Delsarte–Yudin bounds for 100 axes on ℝP⁷ with the Yukawa repulsion exp(−1.5r)/r

N = 100 undirected axes in ℝ⁸ act as classical particles. Two at an angle θ have the distance r = sin θ. The energy E sums exp(−1.5r)/r over all 4950 pairs, and E₀ is its minimum.

Bounds are rounded outwards (lower ones down, upper ones up). Gaps come from the printed bounds, and shares of the gap are rounded so that they add up.

Write exp(−1.5r)/r as f(t), with t = cos²θ. The zonal polynomials of ℝP⁷ are P₁ = (8t − 1)/7, P₂ = (40t² − 20t + 1)/21, P₃ = (896t³ − 840t² + 180t − 5)/231, P₄ = (3840t⁴ − 5376t³ + 2240t² − 280t + 5)/429, … By the addition theorem, each structure factor S_k = 1 + (1/50) Σ_pairs P_k(t) is a sum of squares. For h = Σ c_k P_k,
E = 5000 c₀ − 50 h(1) + Σ_pairs (f − h) + 50 Σ_(k≥1) c_k S_k,
so E₀ ≥ 5000 c₀ − 50 h(1) if h ≤ f and c₁, c₂, … ≥ 0.

Where should h touch f? The uniform moments are ⟨t^j⟩ = 1/8, 3/80, 1/64, … If S₁ to S_m vanished, a particle's 99 partners would have Σ t^j = 100⟨t^j⟩ − 1 = 23/2, 11/4, 9/16, … up to j = m. Rule m, the Gauss or Radau quadrature for these sums, puts w partners at each root t of a polynomial. As f's derivatives are nonnegative, its Hermite interpolant there is an h ≤ f. Each has c_k ≥ 0, and proves E₀ ≥ 50 Σ w f. The last column is the rule's own 1 + Σ w P_(m+1)(t), which no real configuration can make negative. All entries are calculated from the unrounded t and w.
m | polynomial | t (w) | f(t) | lower bound | S_(m+1)
1 | 198t − 23 | 0.116 (99) | 0.2596 | 1285.2 | −2.7
2 | t(46t − 11) | 0 (50.91), 0.239 (48.09) | 0.2231, 0.3098 | 1312.938 | 0.37
At m = 3, 128t² − 22t − 1 has a root outside (0, 1). Rule 2 has S₄ = 2.2, S₅ = 0.15, S₆ = 1.3, S₇ = 0.99, S₈ = 0.96, and nothing negative up to k = 14, so by duality those degrees add nothing.

For an explicit h of degree 2, round the nodes to 0, 0.25, 0.25 (doubled where h is tangent). Calculated unrounded and shown to 5 decimals, f's divided differences are
order 0: 0.22313, 0.315, 0.315
order 1: 0.36746, 0.48279
order 2: 0.46132
h = 0.22313 + 0.36746t + 0.46132t(t − 0.25)
= 0.22313 + 0.25213t + 0.46132t²
= 0.27195 + 0.42244 P₁ + 0.24219 P₂.
Here f − h = t(t − 0.25)² f⁽³⁾(ξ)/6 ≥ 0, h(1) = 0.93658 and E₀ ≥ 1312.9.

The best of 1000 numerical descents has, numerically, 5 kinds of site (42 + 28 + 21 + 7 + 2), with t from 0 to 0.320. Its verified energy gives 1312.938 ≤ E₀ ≤ 1313.924. Random positions average 1369.29, so the correlation energy (the amount that the upper bound saves) is 55.37. Relative to the correlation energy, the gap is 52% at degree 1 and 1.8% at 2.

Of the remaining gap of 0.986, Σ (f − h) supplies 64.7% (all shares are uncertified, and from unrounded values). Here the trial's pairs are assigned to the relaxed optimum's nearest shell in t:
r | partners, relaxed | partners, trial | share of gap
0.872 | 48.1 | 46.78 | 41.0%
1.000 | 50.9 | 52.22 | 23.7%
The S_k supply 35.3%. Forbidding P_k at degree 2 adds the last column to the relative gap. A 0 means zero within the solvers' tolerance.
k | c_k | relaxed S_k | trial S_k | share of gap | loss
1 | 0.420 | 0 | 0.0023 | 5.0% | 376%
2 | 0.236 | 0 | 0.025 | 30.3% | 50%

No slack term can exceed the gap, so a ground state has every r ≥ 0.33 (by interval bounds on the last f − h; the trial's least is 0.825) and S₁ ≤ 0.986/(50c₁) ≤ 0.047.